Two charged anyons with statistics parameter 1/5 in a trap, between two solvable couplings

Two anyons in a plane gain the phase exp(iπα), α = 1/5, on exchange, and their wavefunction vanishes at contact. They have H = ½(p₁² + p₂² + r₁² + r₂²) + V in oscillator units, with V = 4/r at distance r. E is the lowest level with relative angular momentum −2 + α and an unexcited centre of mass.

Bounds are rounded outwards (lower ones down, upper ones up), and λ's fraction of the way between the solvable couplings is rounded down. Relative errors come from the printed numbers.

Write the state as f(r) times the free r^(9/5) exp(−r²/4). On f, H = 19/5 + K + V, and means ⟨…⟩ have the weight r^(23/5) exp(−r²/2). Here Krᵏ = k rᵏ − k(k + 18/5) rᵏ⁻². With V = λ/r and ε = E − 19/5, f = Σcₖrᵏ needs k(k + 18/5)cₖ = λcₖ₋₁ + (k − 2 − ε)cₖ₋₂, with c₀ = 1.

To end at degree 1 the series needs ε = 1, and then c₁ = (5/23)λ and c₂ = −5/56 + (25/1288)λ². The largest zero of c₂, λ² = 23/5, λ ≈ 2.14476, gives the nodeless ground state f ≈ 1 + 0.4663r.

To end at degree 2 the series needs ε = 2, and then c₁ = (5/23)λ, c₂ = −5/28 + (25/1288)λ² and c₃ = −(425/21252)λ + (125/127512)λ³. The largest zero of c₃, λ² = 102/5, λ ≈ 4.51664, gives likewise f ≈ 1 + 0.9819r + 0.2174r².

ε(λ) is concave, being a minimum of linear functions, and λ = 4 lies at least 0.78218 of the way from 2.14476 to 4.51664, so ε ≥ 1 + 0.78218 ≥ 1.7821. The two exact states, used as trial states, give the tangents 1 + 1.85524 × 0.44283 ≤ 1.8216 and 2 − 0.51664 × 0.40239 ≤ 1.7922, whose slopes are their means of 1/r. The chord can be rescaled. Give the first problem 0.23 of the relative kinetic energy and 0.173 of the trap, and the second the rest. They use 2.14476(0.23³ × 0.173)^¼ + 4.51664(0.77³ × 0.827)^¼ ≈ 3.9999 of λ, so ε ≥ (19/5)√(0.23 × 0.173) + (24/5)√(0.77 × 0.827) − 14/5 ≥ 1.7883.

At λ = 4 itself, take ε = 1.721, the best from a scan, and stop at degree 2, working with exact coefficients and rounding only for display:
f ≈ 1 + (20/23)r + 0.15690r²
(K + V − 1.721)f ≈ 0.0006366r + 0.04377r².
Both are positive, so Barta gives ε ≥ 1.721.

⟨Krᵏ⟩ = 0 and ⟨r⟩ = μ = √2 Γ(33/10)/Γ(14/5) ≈ 2.263629 give ⟨r²⟩ = 28/5, ⟨r³⟩ = (33/5)μ and ⟨r⁴⟩ = 1064/25. So Barta's unrounded f has ⟨f²⟩ ≈ 16.053, mean 1.721 + 0.069282 and variance 0.000332. The series ends at degree 3 with one change of sign at λ ≈ 2.324, where the second level is therefore at least 3, and it rises with λ, so Temple subtracts 0.000332/(3 − 1.790282).

Against the estimate ε ≈ 1.79011083 from 14 powers:
method | ε | relative error
chord | ≥ 1.7821 | 0.45%
rescaled chord | ≥ 1.7883 | 0.10%
series of degree 2 | ≥ 1.721 | 3.9%
Temple | ≥ 1.79000 | 0.0062%
better tangent | ≤ 1.7922 | 0.12%
mean of Barta's f | ≤ 1.79029 | 0.010%
Hence 5.59000 ≤ E ≤ 5.59029.